Certified correlations of the spin-½ XYZ chain with a field along z

Each site n ∈ ℤ has a spin Sₙ of length ½ (ħ = 1), and

H = Σₙ [−SˣₙSˣₙ₊₁ − 0.5 SʸₙSʸₙ₊₁ − 2 SᶻₙSᶻₙ₊₁ − Sᶻₙ].

Bound the mean of O = SʸₙSʸₙ₊₁, averaged over n, in every ground state, and then other correlations.

Bounds are rounded outwards (lower ones down, upper ones up). Widths come from the printed bounds.

The spectrum of O runs from −0.25 to 0.25. A matrix-product state of bond dimension χ = 8 has energy at most U = −1.003991 per site. A ground state of H is a trial state for H + tΣₙO, so if that operator's energy is at least L(t), then t⟨O⟩ ≥ L(t) − U.

For t = 0.25, that operator is the sum of the translates of

K = −0.45 Sˣ₁Sˣ₂ − 0.1 Sˣ₂Sˣ₃ − 0.45 Sˣ₃Sˣ₄ − 0.2 Sʸ₁Sʸ₂ + 0.15 Sʸ₂Sʸ₃ − 0.2 Sʸ₃Sʸ₄ − 0.25 Sᶻ₁Sᶻ₂ − 1.5 Sᶻ₂Sᶻ₃ − 0.25 Sᶻ₃Sᶻ₄ + 0.1 Sᶻ₁ − 0.6 Sᶻ₂ − 0.6 Sᶻ₃ + 0.1 Sᶻ₄.

The sectors of K begin at −1.0091 for even parity under Π(−1)^(s − m) and −1.001 for odd. So ⟨O⟩ ≥ (−1.010 + 1.003991)/0.25 ≥ −0.025.

For t = −0.25, take

K = −0.5 Sˣ₁Sˣ₂ − 0.5 Sˣ₂Sˣ₃ − 0.375 Sʸ₁Sʸ₂ − 0.375 Sʸ₂Sʸ₃ − Sᶻ₁Sᶻ₂ − Sᶻ₂Sᶻ₃ + 0.25 Sᶻ₁ − 1.5 Sᶻ₂ + 0.25 Sᶻ₃.

The sectors of K begin at −1.0013 for even parity and −0.794 for odd. The lowest is a root of 1024λ³ + 768λ² − 740λ − 483. So ⟨O⟩ ≤ (−1.002 + 1.003991)/(−0.25) ≤ −0.007.

Averaged over translations, any state's density matrix on S₁…S₇ has equal marginals on its first and last six spins. Minimizing the energy over all such matrices, at round values of t picked with hindsight from the optimization below, gives:

t | L(t) | ⟨O⟩
−0.02 | −1.0036825 | ≤ −0.01542
−0.01 | −1.0038359 | ≤ −0.01551
−0.005 | −1.0039137 | ≤ −0.01546
0.005 | −1.0040717 | ≥ −0.01614
0.01 | −1.0041519 | ≥ −0.01609
0.02 | −1.0043144 | ≥ −0.01617

With t optimized for each side (in places only coarsely), and shown rounded, the interval closes as follows. Each row rests on separate certificates, which are not printed. Widths are fractions of the operator's spectral range.

cluster | L(0) | best t found (lower, upper) | ⟨O⟩ | width | time
S₁S₂ | −1.016 | 0.49, −0.42 | −0.111 to −0.008 | 21% | 0.2 s
S₁S₂S₃ | −1.00479 | 0.23, −0.214 | −0.026 to −0.011 | 3.0% | 0.3 s
S₁…S₄ | −1.00410 | 0.083, −0.082 | −0.0187 to −0.0135 | 1.0% | 0.08 s
S₁…S₅ | −1.004007 | 0.032, −0.032 | −0.0169 to −0.0148 | 0.42% | 0.1 s
S₁…S₆ | −1.003995 | 0.014, −0.014 | −0.01625 to −0.01536 | 0.18% | 0.4 s
S₁…S₇ | −1.003993 | 0.0091, −0.010 | −0.01608 to −0.01551 | 0.11% | 6 s

Without any U, S₁…S₇ allows −0.25 to 0.25; with U = −0.99999 (χ = 1), −0.032 to 0.001.

The same method bounds other means. The last two columns, from the density matrix that gives L(0) and from the trial state, are uncertified.

operator | spectral range | proved on S₁…S₇ | width | at L(0) | trial state
SˣₙSˣₙ₊₁ | 0.5 | 0.01576 to 0.01636 | 0.12% | 0.01606 | 0.01606
SʸₙSʸₙ₊₁ | 0.5 | −0.01608 to −0.01551 | 0.11% | −0.01580 | −0.01580
SᶻₙSᶻₙ₊₁ | 0.5 | 0.24891 to 0.24899 | 0.016% | 0.24895 | 0.24895
Sᶻₙ | 1 | 0.49785 to 0.49801 | 0.016% | 0.49793 | 0.49793
SˣₙSˣₙ₊₂ | 0.5 | 0.00232 to 0.00281 | 0.098% | 0.00256 | 0.00255
SᶻₙSᶻₙ₊₂ | 0.5 | 0.24787 to 0.24803 | 0.032% | 0.24795 | 0.24795
SʸₙSʸₙ₊₂ | 0.5 | −0.00174 to −0.00126 | 0.096% | −0.00150 | −0.00150
SˣₙSˣₙ₊₃ | 0.5 | 0.00021 to 0.00077 | 0.11% | 0.00050 | 0.00042
SʸₙSʸₙ₊₃ | 0.5 | −0.00042 to 0.00006 | 0.096% | −0.00018 | −0.00016

These averages over n have consequences. The term −0.5 SʸₙSʸₙ₊₁ has a positive mean energy, at least 0.0077. The sign of ⟨SʸₙSʸₙ₊₃⟩ stays open.